Raising a lower bound a few operators at a time: 6 electrons in 5 orbitals of oxamide with its O6–C4–N5–H9 dihedral at 60°

Oxamide (C₂H₄N₂O₂, SMILES NC(=O)C(N)=O, with its heavy atoms numbered from the left), turned about its C4–N5 bond so that the dihedral O6–C4–N5–H9 is 60° (from 0°). Bond lengths in Å: N1–C2 1.34; C2–O3, C4–O6 1.21. We keep 6 electrons in 5 localized RHF/6-31G orbitals, and freeze the other 40. Filled in the mean field: 1 = π(C4–O6), 2 = π(C2–O3), 3 = p(N5). Empty: 4 = π*(C4–O6), 5 = π*(N1–C2–O3).

Let a_p and b_p remove an up and a down electron from orbital p, and E_pq = a_p†a_q + b_p†b_q. Then H = Σ h_pq E_pq + ½ Σ (pq|rs) (E_pq E_rs − δ_qr E_ps) is defined by these rounded integrals, with h_pq = h_qp and (pq|rs) = (qp|rs) = (rs|pq). Any others are set to zero. That can drop small repulsion integrals, apart from their mean field, which we add to h. With that and the rounding, this H is only a model of the active space. Energies are in millihartree.
h11 = −2018, h22 = −1902, h33 = −2013, h44 = −1728, h55 = −1448, h12 = −26, h13 = −48, h14 = −66, h15 = −7, h23 = −11, h24 = −22, h25 = −28, h34 = −5, h35 = −4, h45 = 64
(11|11) = 576, (11|22) = 186, (11|33) = 263, (11|44) = 513, (11|55) = 220, (22|22) = 595, (22|33) = 205, (22|44) = 216, (22|55) = 490, (33|33) = 624, (33|44) = 334, (33|55) = 207, (44|44) = 549, (44|55) = 252, (55|55) = 531
(12|12) = 2, (13|13) = 5, (14|14) = 154, (15|15) = 4, (24|24) = 5, (25|25) = 138, (34|34) = 26, (45|45) = 4
(11|12) = −6, (11|13) = −11, (11|14) = −95, (11|15) = 28, (11|23) = 4, (11|24) = 23, (11|25) = −30, (11|34) = 45, (11|35) = 2, (22|12) = −3, (22|13) = 6, (22|14) = 31, (22|15) = −21, (22|23) = −6, (22|24) = −30, (22|25) = 104, (22|34) = 4, (22|35) = −8, (33|12) = 4, (33|13) = 3, (33|14) = 51, (33|15) = 5, (33|24) = 9, (33|25) = −8, (33|34) = −68, (33|35) = 12, (33|45) = 5, (44|12) = 3, (44|13) = 7, (44|14) = 13, (44|15) = 22, (44|23) = 5, (44|24) = 23, (44|25) = −33, (44|34) = 39, (44|35) = 4, (44|45) = 11, (55|12) = 6, (55|13) = 7, (55|14) = 35, (55|15) = −22, (55|23) = −2, (55|24) = −22, (55|25) = −22, (55|34) = 10, (55|35) = −7, (55|45) = 11
(12|13) = 2, (12|14) = 12, (12|25) = −10, (13|14) = 25, (13|34) = 2, (13|45) = 2, (14|15) = −8, (14|25) = −5, (14|34) = −3, (14|35) = 3, (14|45) = 13, (15|24) = 3, (15|34) = 3, (23|25) = −5, (24|25) = −8, (24|34) = 2, (25|34) = −5, (25|35) = −2, (25|45) = −12, (34|35) = −2, (34|45) = 2

E₀ is the lowest energy of this finite-basis H for 6 electrons with total spin 0. ⟨H⟩ is linear in the moments γ_pq = ⟨E_pq⟩ and Γ(pq|rs) = ⟨E_pq E_rs⟩ − δ_qr γ_ps, the spin-free one- and two-electron reduced density matrices (RDMs). As H is real, we can take the state to be real, with γ_pq = γ_qp and Γ(pq|rs) = Γ(rs|pq) = Γ(qp|sr). Minimizing ⟨H⟩ over all values of the moments that meet a chosen set of necessary conditions is a semidefinite program, and gives a lower bound (the variational 2-RDM method, or bootstrap).

Our operators are the excitations E_pq, the triplet excitations M_pq = √6 b_p†a_q, the singlet pairs S_pq = b_q a_p + b_p a_q, the triplet pairs T_pq = √6 a_q a_p, the hole pairs S† and T†, and c_p = √2 a_p and c†. The square roots only clear fractions. Averaging a state over all directions of its spin leaves γ and Γ unchanged, so we always do so, for trial states too. Then γ and Γ determine the averages of our operators' products. Normal ordering gives
⟨E_pq†E_rs⟩ = δ_pr γ_qs + Γ(qp|rs)
⟨M_pq†M_rs⟩ = 3δ_pr γ_qs − Γ(qp|rs) − 2Γ(qs|rp)
⟨S_pq†S_rs⟩ = Γ(pr|qs) + Γ(ps|qr)
⟨T_pq†T_rs⟩ = Γ(pr|qs) − Γ(ps|qr)
For holes, add 2δ_pq w_rs + 2δ_rs w_pq − δ_ps w_rq − δ_rq w_ps to each Γ(pq|rs), where w = δ − γ.

The N-representability conditions that we impose are:
- Sum rules, two for the number of electrons and one for the total spin: Σ γ_pp = 6, Σ_r Γ(pq|rr) = 5γ_pq and Σ_r Γ(pr|rq) = −γ_pq.
- Box bounds: 0 ≤ γ_pp ≤ 2, 0 ≤ Γ(pp|qq) ≤ 4, and any other γ is within ±1 and Γ within ±2.
- ⟨A†A⟩ ≥ 0 for each single operator A above.
- The square O†O has ⟨O†O⟩ ≥ 0 for every real combination O of the operators in a chosen basis, so that their moment matrix ⟨A†B⟩ is positive semidefinite. It has a block for each type of operator, and the constant 1 counts as type E. Complete blocks give the P (S, T), Q (S†, T†) and G (E, M) conditions.

This H is small enough to diagonalize, so we do that first. To make a trial state, we take the main kets of the exact lowest state, and optimize and round their amplitudes. This trial state, which we don't normalize, gives an upper bound. In its kets, pq creates the singlet pair a_p†b_q† + a_q†b_p†, and pp creates a_p†b_p†.
ψ = 200|11 22 33⟩ − 35|22 33 44⟩ − 30|11 33 55⟩ − 6|11 25 33⟩ + 6|14 22 33⟩ + 5|33 44 55⟩ − 4|11 22 44⟩ + 4|11 33 45⟩ + 4|22 33 45⟩ − 2|13 22 44⟩ + |13 22 45⟩ − |15 24 33⟩
Its energy is U ≈ −7517.758, and its correlation energy, counted from its first ket, is 49. The orbitals hold 1.94, 1.95, 2.00, 0.06 and 0.05 electrons. By the gap we mean U minus the lower bound, and by a gain or loss a rise or fall of the lower bound. We also solve with complete blocks beforehand, and use that bound and E₀ to judge our progress and decide when to stop.

We start with the operators that come nearest to annihilating ψ, those whose ⟨A†A⟩ in ψ is under 0.3 times its average over all states with this number and spin:
Block E: all but the constant, E11, E22, E33, E41, E42, E43, E51, E52 and E53
Block M: all but M41, M42, M43, M51, M52 and M53
Block S: all but S11, S12, S13, S22, S23 and S33
Block S†: all but S44†, S45† and S55†
Block T: all but T12, T13 and T23
Block T†: all but T15† and T45†
Block c: c4, c5
Block c†: c1†, c2†, c3†
The bound is then −8305.

At each step we look for single operators or small groups that would rule out the current minimizer, and shortlist them, mainly by cheap estimates that use ψ. We try each candidate by solving again, and keep the one that raises the bound most per operator. Those that we show or work through are picked afterwards: the winner, and a sample that favours large gains and violations. Choices are made before rounding, and ties or very near ties are broken arbitrarily. Gains, losses and computed bounds follow from the rounded gaps, so a very small gain or loss shows as zero. Moments, matrix entries, weights and other diagnostics are each rounded from unrounded values, so they can disagree in the last digits, or show as zero when small. Numbers are computed in floating point unless they are called proved. Proved bounds are rounded outwards, and the windows between them come from the printed numbers, as do percentages. By the minimizer we mean the optimal moments, taken near their analytic centre if they aren't unique.

The dual solution is a certificate: it writes ⟨H⟩ as the bound plus nonnegative terms, such as weighted squares. A term's slack is its value in ψ, so the slacks add up to the gap and show where the bound, or ψ, falls short. In a tight certificate, an operator's square can therefore have a large weight only if the operator nearly annihilates ψ. A certificate's split into squares isn't unique, so squares that we quote in different places can come from different splits.

Step 1. The gap is 787. We try 38 candidates, and show 7.
(a) The minimizer has Γ(24|24) = −2 (0.00 in ψ; coefficient 5 in ⟨H⟩, counting every term with this moment), Γ(24|25) = 2 (0.04 in ψ; coefficient −16 in ⟨H⟩), Γ(22|22) = 2, Γ(44|44) = 0, Γ(44|45) = 0, Γ(44|55) = 0 and Γ(45|54) = 0. For O = S22 + S44 − S45,
⟨O†O⟩ = 2Γ(22|22) + 2Γ(44|44) + [Γ(44|55) + Γ(45|54)] + 4Γ(24|24) − 4Γ(24|25) − 4Γ(44|45) = 4.00 + 0.00 + 0.00 − 8.00 − 8.00 + 0.00 = −12.00, against 3.9 in ψ.
Adding S22 would constrain Γ(25|25), Γ(24|25) and Γ(24|24), whose box-bound terms have slack 236 + 31 + 10 = 277. It gains 294.
(b) The minimizer has Γ(14|34) = 2 (0.02 in ψ; coefficient −6 in ⟨H⟩) and Γ(14|14) = −2 (−0.34 in ψ; coefficient 154 in ⟨H⟩). For A = S11†, B = S13† and C = S44†,
⟨A†A⟩ = 4 − 4γ11 + 2Γ(11|11) = 0
⟨A†B⟩ = −2γ13 + 2Γ(11|13) = 0, ⟨B†B⟩ = 2 − γ11 − γ33 + Γ(11|33) + Γ(13|31) = 0
⟨A†C⟩ = 2Γ(14|14) = −4, ⟨B†C⟩ = 2Γ(14|34) = 4, ⟨C†C⟩ = 4 − 4γ44 + 2Γ(44|44) = 4
So O = A − B + C has ⟨O†O⟩ = −12, against 2.6 in ψ.
Adding S44† would constrain Γ(14|14), Γ(34|34), Γ(14|34), Γ(24|24) and Γ(24|34), whose box-bound terms have slack 256 + 51 + 12 + 10 + 8 = 337. It gains 362.
Gains from other candidates: E33 → 6; E52 → 316; M41 → 327; M43 → 101; T23 → 2.
We keep S44†, which puts a singlet pair into π*(C4–O6). To see why S11† and S44† go together, note that S11†|22 33 44⟩ = S44†|11 22 33⟩. These kets have amplitudes −35 and 200 in ψ, so they cancel in S11† + 0.17 S44†. Its square averages to 0.0033 in ψ, against 0.12 for S11† alone. The new certificate has S44† in the square of S11† + 0.19 S44† + 0.17 S33† + 0.08 S15† + …, with weight 199, and its cross terms with S44† supply all of the coefficient 154 of Γ(14|14) in ⟨H⟩.

Step 2. The gap is 425. We try 36 candidates, and show 11.
Terms with most slack, taking at most one from each block: 138(2 + Γ(25|25)) has 236.
(a) The minimizer has Γ(25|34) = 2 (0.00 in ψ; coefficient −10 in ⟨H⟩) and Γ(25|35) = 2 (0.00 in ψ; coefficient −4 in ⟨H⟩). For A = E34, B = E35 and C = E52,
⟨A†A⟩ = γ44 + Γ(34|43) = 0.00
⟨A†B⟩ = γ45 + Γ(34|53) = 0.00, ⟨B†B⟩ = γ55 + Γ(35|53) = 0.00
⟨A†C⟩ = Γ(25|34) = 2, ⟨B†C⟩ = Γ(25|35) = 2, ⟨C†C⟩ = γ22 + Γ(25|52) = 1.99
So O = A + B − C has ⟨O†O⟩ = −6.0, against 2.0 in ψ.
Adding E52 would constrain Γ(25|25), Γ(24|25), Γ(25|34), Γ(14|25) and Γ(25|35), whose box-bound terms have slack 236 + 31 + 20 + 20 + 8 = 315. It gains 302.
(b) The minimizer has Γ(15|22) = 2 (0.00 in ψ; coefficient −42 in ⟨H⟩), Γ(11|22) = 3.86, Γ(12|21) = −1.93, Γ(12|25) = −1, Γ(22|55) = 0.02 and Γ(25|52) = −0.01. For O = S25 − 0.4 S12,
⟨O†O⟩ = [Γ(22|55) + Γ(25|52)] + 0.16[Γ(11|22) + Γ(12|21)] − 0.8[Γ(12|25) + Γ(15|22)] = 0.01 + 0.31 − 0.80 = −0.48, against 0.31 in ψ.
Adding S12 would constrain Γ(14|25), Γ(15|24) and Γ(15|22), whose box-bound terms have slack 20 + 12 + 2 = 34. It gains 2.
(c) The minimizer has Γ(25|25) = −2 (−0.29 in ψ; coefficient 138 in ⟨H⟩), Γ(22|22) = 2.00 and Γ(55|55) = 0.00. For O = S55 + 0.6 S22,
⟨O†O⟩ = 2Γ(55|55) + 0.72Γ(22|22) + 2.4Γ(25|25) = 0.00 + 1.44 − 4.80 = −3.36, against 0.79 in ψ.
Adding S22 would constrain Γ(25|25) and Γ(24|25), whose box-bound terms have slack 236 + 31 = 267. It gains 269.
Gains from other candidates: the constant → 4; M42 → 50; M51 → 66; M52 → 279; M53 → 45; S45† → 99; S55† → 257; c1 and c3 → 4.
We keep E52, which moves an electron from π(C2–O3) to π*(N1–C2–O3). Note that E25|11 33 55⟩ = E52|11 22 33⟩. These kets have amplitudes −30 and 200 in ψ, so they cancel in E25 + 0.15 E52. Its square averages to 0.0044 in ψ, against 0.048 for E25 alone. The new certificate has E52 in the square of E25 + 0.35 E52 − 0.12 E24 − 0.08 E21 + …, with weight 198, and its cross terms with E52 supply all of the coefficient 138 of Γ(25|25) in ⟨H⟩.

Step 3. The gap is 123.0. We try 28 candidates, and show 13.
(a) The minimizer has Γ(15|15) = −2 (0.00 in ψ; coefficient 4 in ⟨H⟩) and Γ(14|35) = −2 (−0.01 in ψ; coefficient 6 in ⟨H⟩). For A = M34, B = M51 and C = M15,
⟨A†A⟩ = 3γ44 − 2Γ(33|44) − Γ(34|43) = 0.01
⟨A†B⟩ = −2Γ(14|35) − Γ(15|34) = 6, ⟨B†B⟩ = 3γ11 − 2Γ(11|55) − Γ(15|51) = 5.26
⟨A†C⟩ = −2Γ(13|45) − Γ(15|43) = 0.00, ⟨B†C⟩ = −3Γ(15|15) = 6, ⟨C†C⟩ = 3γ55 − 2Γ(11|55) − Γ(15|51) = 0.11
So O = A − B + 0.9C has ⟨O†O⟩ = −17, against 5.6 in ψ.
Adding M51 would constrain Γ(14|15), Γ(14|35), Γ(15|34), Γ(15|24) and Γ(15|15), whose box-bound terms have slack 31 + 12 + 12 + 12 + 8 = 75. It gains 60.7.
(b) The minimizer has Γ(34|35) = 2 (0.00 in ψ; coefficient −4 in ⟨H⟩) and Γ(14|35) = −2 (−0.01 in ψ; coefficient 6 in ⟨H⟩). For A = S45†, B = S13† and C = S33†,
⟨A†A⟩ = 2 − γ44 − γ55 + Γ(44|55) + Γ(45|54) = 1.91
⟨A†B⟩ = Γ(14|35) + Γ(15|34) = −4, ⟨B†B⟩ = 2 − γ11 − γ33 + Γ(11|33) + Γ(13|31) = 0.00
⟨A†C⟩ = 2Γ(34|35) = 4, ⟨B†C⟩ = −2γ13 + 2Γ(13|33) = 0.00, ⟨C†C⟩ = 4 − 4γ33 + 2Γ(33|33) = 0.00
So O = A + 0.8B − 0.8C has ⟨O†O⟩ = −11, against 1.9 in ψ.
Adding S45† would constrain Γ(14|15), Γ(14|35), Γ(15|34), Γ(15|24) and Γ(34|35), whose box-bound terms have slack 31 + 12 + 12 + 12 + 8 = 75. It gains 74.2.
Gains from other candidates: E42 → 12.6; E51 → 56.7; E53 → 17.6; M41 → 60.0; M42 → 7.1; M53 → 23.0; S11 → 50.5; S12 → 7.9; S13 → 20.9; T12 → 8.8; T45† → 8.7.
We keep S45†, which puts a singlet pair into π*(C4–O6) and π*(N1–C2–O3).

If a square averages to −v at the minimizer, forcing it up to zero should raise the bound by about kv²/2, where k is its stiffness. A new operator often gains more than that, since it allows other squares too. One extra solve gives the stiffness of every square: 1/k = gᵀ(∇²Φ)⁻¹g, where g is the gradient of that average with respect to the independent moments, and Φ = −μ Σ log det is the interior-point solver's barrier, summed over the blocks and scalar inequalities, at the central path's point with μ = gap/200. These estimates can be a poor guide, so we leave them out at steps where box bounds account for much of the gap.

Step 4. The gap is 48.8. We try 27 candidates, and show 9.
Terms with most slack: the square of E25 + 0.35 E52 + 0.13 E31 − 0.12 E14 + … with weight 198 has 17; 4.0(2 + Γ(15|15)) has 8; the square of S22† + 0.77 S11† + 0.7 S25† + 0.22 S44† + … with weight 53 has 5.
The off-diagonal moments that lower the minimizer's energy most, relative to ψ, are Γ(25|25) = −0.63 (−0.29 in ψ; coefficient 138 in ⟨H⟩), Γ(22|25) = −0.15 (−0.06 in ψ; coefficient 208 in ⟨H⟩) and Γ(14|14) = −0.44 (−0.34 in ψ; coefficient 154 in ⟨H⟩).
The minimizer has Γ(15|24) = −0.69 (−0.02 in ψ; coefficient 6 in ⟨H⟩), γ22 = 1.85, γ55 = 0.15, Γ(15|51) = −0.14 and Γ(24|42) = −0.09. For O = E15 + 0.3 E42,
⟨O†O⟩ = [γ55 + Γ(15|51)] + 0.09[γ22 + Γ(24|42)] + 0.6Γ(15|24) = 0.01 + 0.16 − 0.41 = −0.24, against 0.16 in ψ.
Adding E42 would give the enlarged matrix the lowest eigenvalue −0.24, whose eigenvector's square has stiffness 41, which suggests a gain of 1.2. It gains 2.7.
Other candidates:
add | lowest eigenvector of the enlarged matrix | eigenvalue −v | eigenvector's square in ψ | k | kv²/2 | gain
E51 | 0.8 E15 + 0.6 E51 + 0.3 E24 − 0.03 E54 + … | −1.4 | 0.58 | 54 | 53 | 10.0
M51 | 0.8 M15 − 0.6 M51 + 0.04 M54 + 0.03 M21 + … | −3.8 | 1.7 | 8.6 | 62 | 7.9
M52 | 0.8 M25 + 0.5 M14 − 0.3 M52 + 0.1 M15 + … | −0.63 | 0.31 | 25 | 5.0 | 15.2
S11 | 0.8 S55 + 0.5 S11 + 0.2 S44 − 0.05 S14 + … | −2.6 | 1.1 | 21 | 71 | 20.2
S22 | 0.9 S55 + 0.3 S22 + 0.1 S25 + 0.03 S44 + … | −0.39 | 0.11 | 180 | 14 | 18.7
S55† | 0.8 S11† + 0.6 S55† + 0.2 S22† + 0.1 S44† + … | −2.8 | 1.1 | 20 | 78 | 27.0
T12 | T45 − 0.2 T12 − 0.2 T24 + 0.08 T25 + … | −0.14 | 0.20 | 50 | 0.5 | 0.8
T45† | T12† − 0.2 T45† − 0.1 T14† + 0.1 T25† + … | −0.13 | 0.19 | 44 | 0.4 | 0.9
We keep S55†, which puts a singlet pair into π*(N1–C2–O3). Note that S22†|11 33 55⟩ = S55†|11 22 33⟩. These kets have amplitudes −30 and 200 in ψ, so they cancel in S22† + 0.15 S55†. Its square averages to 0.0032 in ψ, against 0.090 for S22† alone. The new certificate has S55† in the square of S22† + 0.22 S55† + 0.1 S25† + 0.06 S12† + …, with weight 138, and its cross terms with S55† supply 119 of the coefficient 138 of Γ(25|25) in ⟨H⟩.

Step 5. The gap is 21.84. We try 27 candidates, and show 8.
Off the diagonal, the energy is lowered most by Γ(25|25) = −0.40 (−0.29 in ψ; coefficient 138 in ⟨H⟩), Γ(14|14) = −0.42 (−0.34 in ψ; coefficient 154 in ⟨H⟩) and Γ(22|25) = −0.09 (−0.06 in ψ; coefficient 208 in ⟨H⟩).
The minimizer has Γ(15|24) = −0.44 (−0.02 in ψ; coefficient 6 in ⟨H⟩). For A = M14, B = M25, C = M41 and D = M52,
⟨A†A⟩ = 3γ44 − 2Γ(11|44) − Γ(14|41) = 0.29
⟨A†B⟩ = −2Γ(12|54) − Γ(14|52) = −0.07, ⟨B†B⟩ = 3γ55 − 2Γ(22|55) − Γ(25|52) = 0.28
⟨A†C⟩ = −3Γ(14|14) = 1.27, ⟨B†C⟩ = −Γ(14|25) − 2Γ(15|24) = 0.55, ⟨C†C⟩ = 3γ11 − 2Γ(11|44) − Γ(14|41) = 5.67
⟨A†D⟩ = −Γ(14|25) − 2Γ(15|24) = 0.55, ⟨B†D⟩ = −3Γ(25|25) = 1.19, ⟨C†D⟩ = −2Γ(12|54) − Γ(14|52) = −0.07, ⟨D†D⟩ = 3γ22 − 2Γ(22|55) − Γ(25|52) = 5.69
So O = A + B − 0.3C − 0.3D has ⟨O†O⟩ = −0.70, against 0.22 in ψ.
Adding M41 and M52 would give eigenvalue −0.33 and stiffness 28, so we expect 1.5. They gain 2.61, and separately they gain 2.03 and 1.03.
Other candidates:
add | eigenvector | −v | in ψ | k | kv²/2 | gain
E41 | 0.7 E14 − 0.6 E25 + 0.2 E41 − 0.2 E52 + … | −0.13 | 0.074 | 440 | 3.7 | 3.07
M41 | 0.7 M14 + 0.5 M25 + 0.2 M44 − 0.2 M41 + … | −0.13 | 0.069 | 88 | 0.74 | 2.03
M51 | 0.7 M24 − 0.4 M54 + 0.4 M11 + 0.06 M51 + … | −0.017 | 0.047 | 430 | 0.06 | 0.25
M52 | 0.7 M25 + 0.5 M14 + 0.2 M15 − 0.2 M52 + … | −0.10 | 0.088 | 86 | 0.43 | 1.03
S11 | S44 + 0.2 S11 − 0.2 S14 − 0.08 S15 + … | −0.17 | 0.010 | 770 | 11 | 11.44
S22 | S55 + 0.2 S22 + 0.2 S25 + 0.03 S24 + … | −0.15 | 0.012 | 850 | 10 | 9.45
T12 | T45 − 0.2 T24 − 0.1 T12 − 0.1 T25 + … | −0.11 | 0.11 | 200 | 1.2 | 2.10
We keep S11, which takes a singlet pair from π(C4–O6). Note that S44|22 33 44⟩ = S11|11 22 33⟩. These kets have amplitudes −35 and 200 in ψ, so they cancel in S44 + 0.17 S11. Its square averages to 0.0027 in ψ, against 0.12 for S44 alone. The new certificate has S11 in the square of S44 + 0.19 S11 + 0.1 S24 + 0.09 S34 + …, with weight 100, and its cross terms with S11 supply 78 of the coefficient 154 of Γ(14|14) in ⟨H⟩.

Step 6. The gap is 10.40. We try 27 candidates.
Slack in each block or other part of the certificate, leaving out any that rounds to zero: E 4.8, M 1.9, S 0.9, S† 2.0, T 0.6, T† 0.2.
Off the diagonal, the energy is lowered most by Γ(25|25) = −0.325 (−0.291 in ψ; coefficient 138 in ⟨H⟩), Γ(14|14) = −0.364 (−0.337 in ψ; coefficient 154 in ⟨H⟩), Γ(22|25) = −0.075 (−0.056 in ψ; coefficient 208 in ⟨H⟩) and Γ(14|25) = 0.38 (0.01 in ψ; coefficient −10 in ⟨H⟩).
As a check, we then solve for each operator not yet in block E, with these gains: the constant → 0.36; E11 → 0.24; E22 → 0.50; E33 → 0.36; E41 → 2.80; E42 → 2.06; E43 → 0.03; E51 → 2.07; E53 → 0.00.
And for each not yet in block M: M41 → 1.78; M42 → 0.07; M43 → 0.00; M51 → 0.00; M52 → 1.58; M53 → 0.00.
And for each not yet in block S: S12 → 0.20; S13 → 0.03; S22 → 3.68; S23 → 0.00; S33 → 0.33.
And for each not yet in block T: T12 → 1.00; T13 → 0.00; T23 → 0.00.
And for each not yet in block T†: T15† → 0.15; T45† → 1.04.
The best of these is also the best of our candidates. We keep S22, which takes a singlet pair from π(C2–O3). Note that S55|11 33 55⟩ = S22|11 22 33⟩. These kets have amplitudes −30 and 200 in ψ, so they cancel in S55 + 0.15 S22. Its square averages to 0.00029 in ψ, against 0.087 for S55 alone. The new certificate has S22 in the square of S55 + 0.26 S25 + 0.16 S22 − 0.12 S15 + …, with weight 90, and its cross terms with S22 supply 57 of the coefficient 138 of Γ(25|25) in ⟨H⟩.

Step 7. The gap is 6.72. We try 25 candidates, and show 7.
Terms with most slack: the square of E14 + 0.7 E34 − 0.43 E25 + 0.26 E15 + … with weight 32 has 4.0.
Off the diagonal, the energy is lowered most by Γ(14|14) = −0.369 (−0.337 in ψ; coefficient 154 in ⟨H⟩), Γ(14|25) = 0.37 (0.01 in ψ; coefficient −10 in ⟨H⟩) and Γ(11|14) = 0.074 (0.056 in ψ; coefficient −190 in ⟨H⟩).
add | eigenvector | −v | in ψ | k | kv²/2 | gain
E33 | 0.7 E14 − 0.7 E25 − 0.2 E52 − 0.05 E33 + … | −0.011 | 0.060 | 5300 | 0.32 | 0.40
E41 | 0.7 E25 − 0.7 E14 − 0.2 E41 + 0.2 E52 + … | −0.12 | 0.055 | 230 | 1.7 | 3.31
E42 | E15 + 0.3 E42 + 0.06 E12 + 0.04 E14 + … | −0.13 | 0.12 | 230 | 1.9 | 1.95
M41 | 0.7 M14 + 0.6 M25 − 0.2 M41 − 0.2 M22 + … | −0.13 | 0.087 | 43 | 0.36 | 1.14
M41, M52 | 0.7 M25 + 0.7 M14 − 0.2 M41 − 0.2 M52 + … | −0.31 | 0.071 | 53 | 2.5 | 2.02
T12 | T45 − 0.2 T12 − 0.06 T24 − 0.05 T25 + … | −0.10 | 0.13 | 240 | 1.2 | 1.08
T45† | T12† − 0.2 T45† − 0.04 T13† + 0.04 T23† + … | −0.10 | 0.13 | 49 | 0.25 | 1.16
We keep E41, which moves an electron from π(C4–O6) to π*(C4–O6).

Step 8. The gap is 3.41. We try 23 candidates.
Terms with most slack: the square of E14 + 0.89 E34 − 0.24 E25 + 0.18 E15 + … with weight 57 has 1.0; the square of S12† + 0.66 S22† + 0.5 S14† + 0.37 S13† + … with weight 24 has 0.5.
As a check, we then solve for each operator not yet in block E, with these gains: the constant → 0.83; E11 → 0.81; E22 → 0.86; E33 → 0.83; E42 → 0.56; E43 → 0.12; E51 → 0.40; E53 → 0.00.
And for each not yet in block M: M41 → 0.35; M42 → 0.00; M43 → 0.09; M51 → 0.00; M52 → 0.45; M53 → 0.00.
And for each not yet in block S: S12 → 0.16; S13 → 0.07; S23 → 0.01; S33 → 0.28.
And for each not yet in block T: T12 → 0.01; T13 → 0.00; T23 → 0.00.
And for each not yet in block T†: T15† → 0.30; T45† → 0.06.
The best of these is also the best of our candidates. We keep E22, which counts the electrons in π(C2–O3).

Step 9. The gap is 2.554. We try 23 candidates, and show 7.
Terms with most slack: the square of S12† + 0.69 S22† − 0.48 S35† − 0.47 S11† + … with weight 18 has 0.5; the square of E14 + 0.83 E34 − 0.22 E31 + 0.17 E41 + … with weight 92 has 0.40.
Off the diagonal, the energy is lowered most by Γ(11|34) = −0.025 (0.001 in ψ; coefficient 90 in ⟨H⟩), Γ(22|25) = −0.064 (−0.056 in ψ; coefficient 208 in ⟨H⟩) and Γ(22|24) = 0.024 (0.000 in ψ; coefficient −60 in ⟨H⟩).
add | eigenvector | −v | in ψ | k | kv²/2 | gain
E11 | 0.4 E44 − 0.4 E55 − 0.4 E22 + 0.4 E11 + … | −0.0077 | 0.0012 | 7300 | 0.22 | 0.562
M41 | 0.7 M14 + 0.5 M25 − 0.3 M22 − 0.2 M41 + … | −0.044 | 0.029 | 130 | 0.13 | 0.158
M41, M52 | 0.7 M25 + 0.7 M14 − 0.2 M41 − 0.2 M52 + … | −0.16 | 0.029 | 47 | 0.60 | 0.523
S12 | 0.6 S45 + 0.4 S44 + 0.4 S14 + 0.07 S12 + … | −0.0047 | 0.010 | 3800 | 0.042 | 0.070
S33 | S44 + 0.2 S11 − 0.09 S14 + 0.03 S33 + … | −0.0043 | 0.0034 | 21000 | 0.19 | 0.225
T15† | 0.8 T14† − 0.4 T35† − 0.3 T25† − 0.2 T15† + … | −0.0071 | 0.0066 | 5200 | 0.13 | 0.337
T45† | 0.9 T23† + 0.4 T14† − 0.3 T35† + 0.03 T45† + … | −0.0051 | 0.0077 | 4600 | 0.060 | 0.109
We keep E11, which counts the electrons in π(C4–O6). The sum E11 + E44 counts the electrons in π(C4–O6) and π*(C4–O6) together, and that number fluctuates much less than its parts: its variance is 0.0032 in ψ, against 0.12 for E11 alone. The new certificate has E11 in the square of E55 − 0.98 E44 + 0.98 E22 − 0.98 E11 + …, with weight 48.

Step 10. The gap is 1.992. We try 19 candidates, and show 8.
(a) The minimizer has Γ(25|33) = −0.109 (−0.096 in ψ; coefficient −16 in ⟨H⟩) and Γ(23|35) = 0.055 (0.048 in ψ; coefficient 0 in ⟨H⟩). For A = T23†, B = T35† and C = T45†,
⟨A†A⟩ = 6 − 3γ22 − 3γ33 + Γ(22|33) − Γ(23|32) = 0.0009
⟨A†B⟩ = 3γ25 + Γ(23|35) − Γ(25|33) = 0.0016, ⟨B†B⟩ = 6 − 3γ33 − 3γ55 + Γ(33|55) − Γ(35|53) = 0.006
⟨A†C⟩ = Γ(24|35) − Γ(25|34) = −0.123, ⟨B†C⟩ = −3γ34 + Γ(34|55) − Γ(35|54) = 0.05, ⟨C†C⟩ = 6 − 3γ44 − 3γ55 + Γ(44|55) − Γ(45|54) = 5.70
So O = A − 0.3B + 0.02C has ⟨O†O⟩ = −0.0028, against 0.0026 in ψ.
Adding T45† would give eigenvalue −0.0046 and stiffness 5500, so we expect 0.058. It gains 0.103.
(b) The minimizer has Γ(15|24) = −0.21 (−0.02 in ψ; coefficient 6 in ⟨H⟩). For A = E15, B = E35 and C = E42,
⟨A†A⟩ = γ55 + Γ(15|51) = 0.017
⟨A†B⟩ = Γ(15|53) = −0.001, ⟨B†B⟩ = γ55 + Γ(35|53) = 0.001
⟨A†C⟩ = Γ(15|24) = −0.207, ⟨B†C⟩ = Γ(24|35) = −0.06, ⟨C†C⟩ = γ22 + Γ(24|42) = 1.90
So O = A + 0.7B + 0.1C has ⟨O†O⟩ = −0.015, against 0.017 in ψ.
Adding E42 would give eigenvalue −0.012 and stiffness 3100, so we expect 0.22. It gains 0.363.
(c) The minimizer has γ44 = 0.0668 (0.0635 in ψ). For A = T14† and B = T15†,
⟨A†A⟩ = 6 − 3γ11 − 3γ44 + Γ(11|44) − Γ(14|41) = 0.00380
⟨A†B⟩ = −3γ45 + Γ(11|45) − Γ(14|51) = 0.0239, ⟨B†B⟩ = 6 − 3γ11 − 3γ55 + Γ(11|55) − Γ(15|51) = 0.141
So O = A − 0.17B has ⟨O†O⟩ = −0.00025, against 0.0010 in ψ.
Adding T15† would give eigenvalue −0.0019 and stiffness 15000, so we expect 0.027. It gains 0.044.
Gains from other candidates: E43 → 0.234; E53 → 0.061; M41 → 0.228; M41 and M52 → 0.564; S33 → 0.111.
We keep E42, which moves an electron from π(C2–O3) to π*(C4–O6).

Step 11. The gap is 1.629. We try 18 candidates, and show 8.
Slack by part: E 0.76, M 0.19, S 0.19, S† 0.43, T† 0.06.
add | eigenvector | −v | in ψ | k | kv²/2 | gain
E43 | 0.7 E34 − 0.6 E25 − 0.2 E15 + 0.04 E43 + … | −0.0024 | 0.0025 | 41000 | 0.12 | 0.153
E51 | 0.6 E24 − 0.4 E14 − 0.3 E34 + 0.06 E51 + … | −0.0034 | 0.0064 | 11000 | 0.064 | 0.153
E53 | 0.9 E14 + 0.2 E15 − 0.2 E25 + 0.016 E53 + … | −0.00045 | 0.0016 | 110000 | 0.011 | 0.035
M41 | 0.7 M14 − 0.4 M22 + 0.4 M55 − 0.1 M41 + … | −0.026 | 0.0090 | 320 | 0.11 | 0.126
M41, M52 | 0.7 M25 + 0.7 M14 − 0.2 M41 − 0.1 M52 + … | −0.090 | 0.014 | 60 | 0.24 | 0.304
M52 | 0.7 M25 + 0.4 M11 − 0.3 M44 − 0.1 M52 + … | −0.016 | 0.0068 | 570 | 0.073 | 0.108
S33 | S44 + 0.2 S11 + 0.1 S45 + 0.024 S33 + … | −0.0023 | 0.0026 | 34000 | 0.090 | 0.071
T45† | 0.6 T25† − 0.6 T35† + 0.4 T13† + 0.018 T45† + … | −0.00086 | 0.0028 | 19000 | 0.007 | 0.016
We keep E43, which moves an electron from p(N5) to π*(C4–O6).

Step 12. The gap is 1.476. We try 21 candidates, and show 6.
Terms with most slack: the square of E14 + 0.74 E15 + 0.49 E25 + 0.33 E44 + … with weight 40 has 0.30; the square of M11 − 0.81 M22 − 0.6 M55 + 0.18 M14 + … with weight 26 has 0.15; the square of S14† + 0.96 S22† − 0.95 S11† + 0.7 S13† + … with weight 38 has 0.13.
add | eigenvector | −v | in ψ | k | kv²/2 | gain
E51 | 0.7 E24 − 0.4 E14 − 0.3 E55 + 0.07 E51 + … | −0.0041 | 0.0089 | 13000 | 0.11 | 0.168
M41 | 0.7 M14 − 0.4 M22 + 0.4 M55 − 0.1 M41 + … | −0.031 | 0.010 | 300 | 0.14 | 0.147
M41, M52 | 0.7 M25 + 0.7 M14 − 0.2 M41 − 0.1 M52 + … | −0.10 | 0.016 | 58 | 0.29 | 0.328
S12 | 0.5 S25 − 0.5 S55 − 0.5 S45 − 0.04 S12 + … | −0.0017 | 0.0032 | 15000 | 0.022 | 0.048
S33 | S44 + 0.2 S11 + 0.1 S45 + 0.022 S33 + … | −0.0020 | 0.0023 | 41000 | 0.082 | 0.059
T15† | 0.8 T25† − 0.5 T14† + 0.2 T34† + 0.2 T15† + … | −0.0014 | 0.0016 | 23000 | 0.023 | 0.034
We keep E51, which moves an electron from π(C4–O6) to π*(N1–C2–O3).

Step 13. The gap is 1.308. We try 19 candidates, and show 4.
(a) The minimizer has Γ(12|24) = −0.055 (−0.047 in ψ; coefficient 0 in ⟨H⟩). For A = M14, B = M22 and C = M41,
⟨A†A⟩ = 3γ44 − 2Γ(11|44) − Γ(14|41) = 0.184
⟨A†B⟩ = −2Γ(12|24) − Γ(14|22) = 0.0121, ⟨B†B⟩ = 3γ22 − 3Γ(22|22) = 0.008
⟨A†C⟩ = −3Γ(14|14) = 1.026, ⟨B†C⟩ = −2Γ(12|24) − Γ(14|22) = 0.012, ⟨C†C⟩ = 3γ11 − 2Γ(11|44) − Γ(14|41) = 5.79
So O = A − 0.8B − 0.18C has ⟨O†O⟩ = −0.0085, against 0.0060 in ψ.
Adding M41 would give eigenvalue −0.024 and stiffness 340, so we expect 0.10. It gains 0.107.
(b) The minimizer has Γ(15|24) = −0.16 (−0.02 in ψ; coefficient 6 in ⟨H⟩). For A = M14, B = M25, C = M41 and D = M52,
⟨A†A⟩ = 3γ44 − 2Γ(11|44) − Γ(14|41) = 0.18
⟨A†B⟩ = −2Γ(12|54) − Γ(14|52) = 0.024, ⟨B†B⟩ = 3γ55 − 2Γ(22|55) − Γ(25|52) = 0.13
⟨A†C⟩ = −3Γ(14|14) = 1.03, ⟨B†C⟩ = −Γ(14|25) − 2Γ(15|24) = 0.31, ⟨C†C⟩ = 3γ11 − 2Γ(11|44) − Γ(14|41) = 5.79
⟨A†D⟩ = −Γ(14|25) − 2Γ(15|24) = 0.31, ⟨B†D⟩ = −3Γ(25|25) = 0.88, ⟨C†D⟩ = −2Γ(12|54) − Γ(14|52) = 0.02, ⟨D†D⟩ = 3γ22 − 2Γ(22|55) − Γ(25|52) = 5.85
So O = A + B − 0.2C − 0.2D has ⟨O†O⟩ = −0.19, against 0.021 in ψ.
Adding M41 and M52 would give eigenvalue −0.084 and stiffness 60, so we expect 0.21. They gain 0.276, and separately they gain 0.107 and 0.077.
Gains from other candidates: M52 → 0.077; S12, S13 and S33 → 0.071.
We keep M41 and M52.

With 14 operators added, the bound is −7518.790 and the gap is 1.032. We stop here, because little is left to gain in this way.

To judge what completing one block would gain, we can add up kv²/2 over the negative eigenvectors that it would have at the last minimizer:
block | lowest eigenvalue | Σ kv²/2 | gain
E | −0.00042 | 0.030 | 0.082
M | −0.0029 | 0.087 | 0.193
S | −0.0016 | 0.021 | 0.031
T | 0.0001 | 0 | 0.000
T† | −0.0011 | 0.020 | 0.034
Completing every block, which gives all of P, Q and G, would leave a gap of 0.715. Adding the T1 and T2 conditions as well, ⟨O†O + OO†⟩ ≥ 0 for every cubic O, would leave 0.483.

To see which of the first 12 choices still matter, we take each out of the final basis in turn:
operators | gain when added | loss if removed now
S44† | 362 | 2.31
E52 | 302 | 2.68
S45† | 74.2 | 0.563
S55† | 27.0 | 0.244
S11 | 11.44 | 0.032
S22 | 3.68 | 0.065
E41 | 3.31 | 2.28
E22 | 0.86 | 0.836
E11 | 0.562 | 0.805
E42 | 0.363 | 0.134
E43 | 0.153 | 0.187
E51 | 0.168 | 0.116

Call an orbital full if it holds over 1.5 electrons in ψ, empty if under 0.5, and otherwise half-full. This is what the bound loses when a whole class of operators is taken out of the basis, leaving aside the constant and any linear operators:
block | takes electrons from | puts them into | operators | loss
E | full | full | 8 | 1.398
E | empty | full | 6 | 9.18
E | full | empty | 5 | 8.85
E | empty | empty | 4 | 0.948
M | full | full | 9 | 0.206
M | empty | full | 6 | 0.342
M | full | empty | 2 | 0.276
M | empty | empty | 4 | 0.038
S | full, full | – | 2 | 0.113
S | empty, full | – | 6 | 0.138
S | empty, empty | – | 3 | 0.279
S† | – | full, full | 6 | 8.77
S† | – | empty, full | 6 | 0.789
S† | – | empty, empty | 3 | 2.99
T | empty, full | – | 6 | 0.000
T | empty, empty | – | 1 | 0.000
T† | – | full, full | 3 | 0.021
T† | – | empty, full | 5 | 0.074

Every eigenstate is also stationary, with ⟨[H, E_pq]⟩ = 0, which is linear in the same moments.
This is what the most violated of these conditions would have gained at step 5, where the gap was 21.84 and our choice gained 11.44:
condition | value at the minimizer | gain
⟨[H, E12]⟩ = 0 | 1.8 | 0.00
⟨[H, E15]⟩ = 0 | −20 | 0.00
⟨[H, E24]⟩ = 0 | 2.7 | 0.00
⟨[H, E25]⟩ = 0 | −4.1 | 0.01
⟨[H, E35]⟩ = 0 | 1.9 | 0.00
Imposing them for all p and q gains 0.50 at that step, 0.005 with the final basis, and 0.000 with complete blocks.

The sum-of-squares certificate for the conditions that we chose, rounded to rational numbers and verified in exact arithmetic, proves E₀ ≥ −7518.790. These are some of its main squares:
weight | operator | slack
202 | E25 + 0.15 E22 + 0.15 E52 − 0.14 E44 + … | 0.12
182 | E14 + 0.31 E34 + 0.17 E41 + 0.1 E15 + … | 0.08
95 | S11† − 0.43 S13† − 0.3 S14† + 0.17 S44† + … | 0.06
85 | S22† + 0.31 S25† + 0.14 S55† − 0.08 S24† + … | 0.05
66 | E55 − 0.98 E44 + 0.96 E22 − 0.96 E11 + … | 0.16
28 | M14 + 0.42 M11 + 0.37 M34 + 0.17 M15 + … | 0.09
Since E25 puts an electron into the nearly full π(C2–O3), it nearly annihilates ψ, and its square averages to only 0.048 there.

With the trial state, we have proved −7518.790 ≤ E₀ ≤ −7517.758, a window of 1.032, or 2.1% of ψ's correlation energy. Our earlier diagonalization gave E₀ ≈ −7518.241, so the lower bound is off by 0.549 and the upper by 0.483.